The ground-state spin of Mn₁₀Cr₄ as a trivalent cage of 5 quadrilaterals, 2 pentagons and 2 hexagons

Sites 1, 2, 4, 5, 7, 8, 9, 10, 12, 13 are Mn²⁺ (s = 5/2); sites 3, 6, 11, 14 are Cr³⁺ (s = 3/2). H = Σ J Sᵢ·Sⱼ over 21 bonds (model values, cm⁻¹):
J = 12 on 2–3, 3–4, 5–6, 6–7, 9–14, 10–11, 11–12, 13–14
J = 6 on 3–11, 6–14
J = 2 on 1–2, 1–8, 1–10, 4–12, 5–13, 7–8, 8–9
J = 1 on 2–7, 4–5, 9–10, 12–13
Without diagonalizing, which total spin from 0 to 31 has the least energy E(S)? M is the total Sᶻ.

Bounds are rounded outwards (lower ones down, upper ones up) unless marked “about”. Differences and the percentage come from the printed bounds.

Lieb–Mattis fails on the loop 1–2–3–11–10–1, with its 5 antiferromagnetic bonds. A best collinear state turns 2, 4, 6, 8, 9, 11, 13 down and frustrates 1–10, 8–9, for an energy −499.5 + 2×25 = −449.5 and |M| = 0. A matrix-product state certifies E(0) ≤ −537.64. Any sector with a lower bound above that is out.

Split H − 16M into solvable pieces, whose minima add up to a lower bound. S(A) sums the spins on the sites A, and a ⊗ b → c gives the sizes of two spins and of their sum. M′ is a piece's own M:
  S₁·S₂ − 3M′ is least at 5/2 ⊗ 5/2 → 2: −5.75 − 3×2 = −11.75; likewise S₁·S₁₀, S₇·S₈ and S₈·S₉
  4 S₂·S₃ − 8M′ is least at 5/2 ⊗ 3/2 → 1: 4×(−5.25) − 8×1 = −29; likewise S₆·S₇, S₉·S₁₄ and S₁₀·S₁₁
  4 S₃·S₄ − 8M′ is least at 3/2 ⊗ 5/2 → 1: 4×(−5.25) − 8×1 = −29; likewise S₅·S₆, S₁₁·S₁₂ and S₁₃·S₁₄
  S₄·S₁₂ − 3M′ is least at 5/2 ⊗ 5/2 → 2: −5.75 − 3×2 = −11.75; likewise S₅·S₁₃
  5 S₃·S(2,4) is least at 3/2 ⊗ 5 → 7/2: 5×(−9) = −45; likewise S₆·S(5,7), S₁₁·S(10,12) and S₁₄·S(9,13)
  3 S₃·S(2,4,11) is least at 3/2 ⊗ 13/2 → 5: 3×(−11.25) = −33.75; likewise S₆·S(5,7,14), S₁₁·S(3,10,12) and S₁₄·S(6,9,13)
  S(1,7)·S(2,8) − 5M′ is least at 5 ⊗ 5 → 4: −20 − 5×4 = −40; likewise S(1,9)·S(8,10)
  S(4,13)·S(5,12) − 5M′ is least at 5 ⊗ 5 → 4: −20 − 5×4 = −40
Bonds in several pieces get their full J: 2×1 = 2 on 1–2, 1–8, 4–12; 5 + 4 + 3 = 12 on 2–3, 3–4; 2×3 = 6 on 3–11 (and bonds equivalent by symmetry). The pieces' fields total 2×5 + 2×3 = 16 on 1, 8; 8 + 5 + 3 = 16 on 2, 4, 5, 7, 9, 10, 12, 13; 2×8 = 16 on 3, 6, 11, 14. The sum is −4×11.75 − 4×29 − 4×29 − 2×11.75 − 4×45 − 4×33.75 − 2×40 − 40 = −737.5, so at M = S, E(S) ≥ −737.5 + 16S. That reaches −537.64 at S ≈ 12.49, and excludes S ≥ 13.

A moment bound minimizes ⟨H⟩ requiring only ⟨O†O⟩ ≥ 0 for spin polynomials O of a given degree (at degree 3, scalars and vectors on connected sites), and that S² acts as S(S+1) in the moments used. Optimality adds two facts about a sector's lowest state: ⟨[H, Sᵢ·Sⱼ×Sₖ]⟩ = 0, and ⟨[O, [H, O]]⟩ ≥ 0 for O = Σ c Sᵢ·Sⱼ. Certified bounds on E(S) (costs are for S = 0), with a dash where one wasn't run:
S | multiplets | degree 1 (28 moments, <0.1 s) ≥ | degree 2 (1127, 2 s) ≥ | + optimality (1127, 3 s) ≥ | + degree 3 (4519, 28 s) ≥ | trial ≤
0 | 1.4×10⁷ | −699.14 | −541.16 | −540.43 | −538.15 | −537.64
1 | 4.2×10⁷ | −698.05 | −540.23 | −539.52 | −537.26 | −536.48
2 | 6.7×10⁷ | −695.89 | −538.31 | −537.61 | −535.36 | –
3 | 8.6×10⁷ | −692.63 | −535.39 | – | – | –
4 | 9.9×10⁷ | −688.27 | −531.45 | – | – | –
5 | 1.1×10⁸ | −682.81 | −526.48 | – | – | –
6 | 1.1×10⁸ | −676.23 | −520.47 | – | – | –
7 | 1.0×10⁸ | −668.51 | −513.40 | – | – | –
8 | 9.2×10⁷ | −659.64 | −505.24 | – | – | –
9 | 8.0×10⁷ | −649.59 | −495.96 | – | – | –
10 | 6.7×10⁷ | −638.36 | −485.52 | – | – | –
11 | 5.3×10⁷ | −625.90 | −473.89 | – | – | –
12 | 4.1×10⁷ | −612.20 | −461.03 | – | – | –
The spins not listed are already excluded.

Degree 1 removes none; degree 2 removes S = 3 to 12; optimality removes S = 2; degree 3 removes S = 1. E(0) is enclosed to 0.51 cm⁻¹ (0.095% of 537.64). So the ground state has S = 0, as the collinear state suggests. The lowest level of another spin lies between −537.26 + 537.64 = 0.38 and −536.48 + 538.15 = 1.67 cm⁻¹ higher. In H − hM, no higher spin crosses before h = 0.38 cm⁻¹, about 0.41 T at g = 2 (0.9337 cm⁻¹ per tesla).

Uncertified, symmetrized ⟨Sᵢ·Sⱼ⟩ at S = 0 in the last relaxation (trial state in brackets), for one bond of each symmetry class: −3.88 (−3.82) on 1–2, −7.45 (−7.45) on 1–8, −4.35 (−4.35) on 2–3, −6.43 (−6.42) on 2–7, −4.43 (−4.43) on 3–4, −1.66 (−1.66) on 3–11, −6.17 (−6.16) on 4–5, −6.43 (−6.42) on 4–12.